A Coulomb centre in an anisotropic trap

(a) A particle in three dimensions has H = p₁² + p₂² + (1/4)p₃² − 2/r + x²/16 + y² + z²/16, with ħ = 1 and momenta p₁, p₂, p₃ along x, y, z. Enclose its lowest energy E₀.
(b) As in (a), with H = p₁² + p₂² + (1/4)p₃² − 2/r + x²/4 + y² + z²/16.
(c) As in (a), with H = p₁² + p₂² + (1/4)p₃² − 2/r + 4x² + y² + z²/16.

Bounds are rounded outwards (lower ones down, upper ones up). Gaps and percentages come from the rounded numbers as printed.

(a) Split the coefficient of pᵢ² as sᵢ² + tᵢ². Expanding Σ‖(sᵢ∂ᵢ + κxᵢ/r)ψ‖² ≥ 0 gives Σsᵢ²pᵢ² ≥ (κ/r)Σsᵢ(1 − xᵢ²/r²) − κ², and the last sum is at least that of the two smallest sᵢ, so κ can be set to cancel the Coulomb term. The rest of each kinetic term goes to the trap, as t²p² + w²x² ≥ tw.

All of the kinetic energy: s = (1, 1, 1/2) needs κ = 2/(1/2 + 1) = 4/3, so E₀ ≥ −16/9 > −1.78.

One share for all axes: s = (24/25, 24/25, 12/25) leaves t = (7/25, 7/25, 7/50), and needs κ = 2/(12/25 + 24/25) = 25/18, so E₀ ≥ −625/324 + 7/100 + 7/25 + 7/200 > −1.55.

A share for each axis: s = (12/13, 12/13, 1/2) leaves t = (5/13, 5/13, 0), and needs κ = 2/(1/2 + 12/13) = 52/37, so E₀ ≥ −2704/1369 + 5/52 + 5/13 > −1.50.

A radial state sees the averages over the axes, (3/4)(−∇² + V) with V = r²/2 − 8/(3r); call the bracket's lowest level ε. The state ψ = e^(−ar) has ⟨rⁿ⁺¹⟩/⟨rⁿ⟩ = (n + 3)/(2a), and kinetic energy a². So ⟨−∇² + V⟩ = a² + 3/(2a²) − 8a/3, which has a minimum near a = 1.66, and a = 5/3 gives ε ≤ 25/9 + 27/50 − 40/9 = −169/150 < −1.12. Hence, from the unrounded value, E₀ ≤ (3/4)ε ≤ −169/200 < −0.84.

So −1.50 ≤ E₀ ≤ −0.84, a gap of 32% of the kinetic energy (2.09). Numerically (uncertified) E₀ ≈ −1.067. On the same scale the lower bounds −1.78, −1.55 and −1.50 miss it by 34%, 23% and 21%, and the upper by 11%.

(b) All of the kinetic energy: s = (1, 1, 1/2) needs κ = 2/(1/2 + 1) = 4/3, so E₀ ≥ −16/9 > −1.78.

One share for all axes: s = (12/13, 12/13, 6/13) leaves t = (5/13, 5/13, 5/26), and needs κ = 2/(6/13 + 12/13) = 13/9, so E₀ ≥ −169/81 + 5/26 + 5/13 + 5/104 = −947/648 > −1.47.

A share for each axis: s = (12/13, 12/13, 1/2) leaves t = (5/13, 5/13, 0), and needs κ = 2/(1/2 + 12/13) = 52/37, so E₀ ≥ −2704/1369 + 5/26 + 5/13 > −1.40.

A radial state sees the averages over the axes, (3/4)(−∇² + V) with V = 7r²/12 − 8/(3r); call the bracket's lowest level ε. Take ψ = (1 + 2r)φ with φ = e^(−5r/2), so that ψ′/φ = −5r − 1/2. Averaging over the normalized φ², ⟨rⁿ⁺¹⟩/⟨rⁿ⟩ = (n + 3)/5, so ⟨1/r⟩ = 5/2, ⟨r⟩ = 3/5, ⟨r²⟩ = 12/25, ⟨r³⟩ = 12/25 and ⟨r⁴⟩ = 72/125. Then
  norm = ⟨4r² + 4r + 1⟩ = 48/25 + 12/5 + 1 = 133/25
  kinetic = ⟨25r² + 5r + 1/4⟩ = 12 + 3 + 1/4 = 61/4
  potential = ⟨7r⁴/3 + 7r³/3 + 7r²/12 − 32r/3 − 32/3 − 8/(3r)⟩ = 168/125 + 28/25 + 7/25 − 32/5 − 32/3 − 20/3 = −7871/375
and ε ≤ (61/4 − 7871/375)/(133/25) = −8609/7980 < −1.07. Hence, from the unrounded value, E₀ ≤ (3/4)ε ≤ −8609/10640 < −0.80.

So −1.40 ≤ E₀ ≤ −0.80, a gap of 27% of the kinetic energy (2.19). Numerically (uncertified) E₀ ≈ −0.990. On the same scale the lower bounds −1.78, −1.47 and −1.40 miss it by 36%, 22% and 19%, and the upper by 8.7%.

(c) All of the kinetic energy: s = (1, 1, 1/2) needs κ = 2/(1/2 + 1) = 4/3, so E₀ ≥ −16/9 > −1.78.

One share for all axes: s = (12/13, 12/13, 6/13) leaves t = (5/13, 5/13, 5/26), and needs κ = 2/(6/13 + 12/13) = 13/9, so E₀ ≥ −169/81 + 10/13 + 5/13 + 5/104 = −7451/8424 > −0.89.

A share for each axis: s = (4/5, 4/5, 1/2) leaves t = (3/5, 3/5, 0), and needs κ = 2/(1/2 + 4/5) = 20/13, so E₀ ≥ −400/169 + 6/5 + 3/5 = −479/845 > −0.57.

A radial state sees the averages over the axes, (3/4)(−∇² + V) with V = 9r²/4 − 8/(3r); call the bracket's lowest level ε. Take ψ = (1 + 3r)φ with φ = e^(−3r), so that ψ′/φ = −9r. Averaging over the normalized φ², ⟨rⁿ⁺¹⟩/⟨rⁿ⟩ = (n + 3)/6, so ⟨1/r⟩ = 3, ⟨r⟩ = 1/2, ⟨r²⟩ = 1/3, ⟨r³⟩ = 5/18 and ⟨r⁴⟩ = 5/18. Then
  norm = ⟨9r² + 6r + 1⟩ = 3 + 3 + 1 = 7
  kinetic = ⟨81r²⟩ = 27
  potential = ⟨81r⁴/4 + 27r³/2 + 9r²/4 − 24r − 16 − 8/(3r)⟩ = 45/8 + 15/4 + 3/4 − 12 − 16 − 8 = −207/8
and ε ≤ (27 − 207/8)/7 = 9/56 < 0.17. Hence, from the unrounded value, E₀ ≤ (3/4)ε ≤ 27/224 < 0.13.

So −0.57 ≤ E₀ ≤ 0.13, a gap of 23% of the kinetic energy (3.09). Numerically (uncertified) E₀ ≈ −0.087. On the same scale the lower bounds −1.78, −0.89 and −0.57 miss it by 55%, 26% and 16%, and the upper by 7.0%.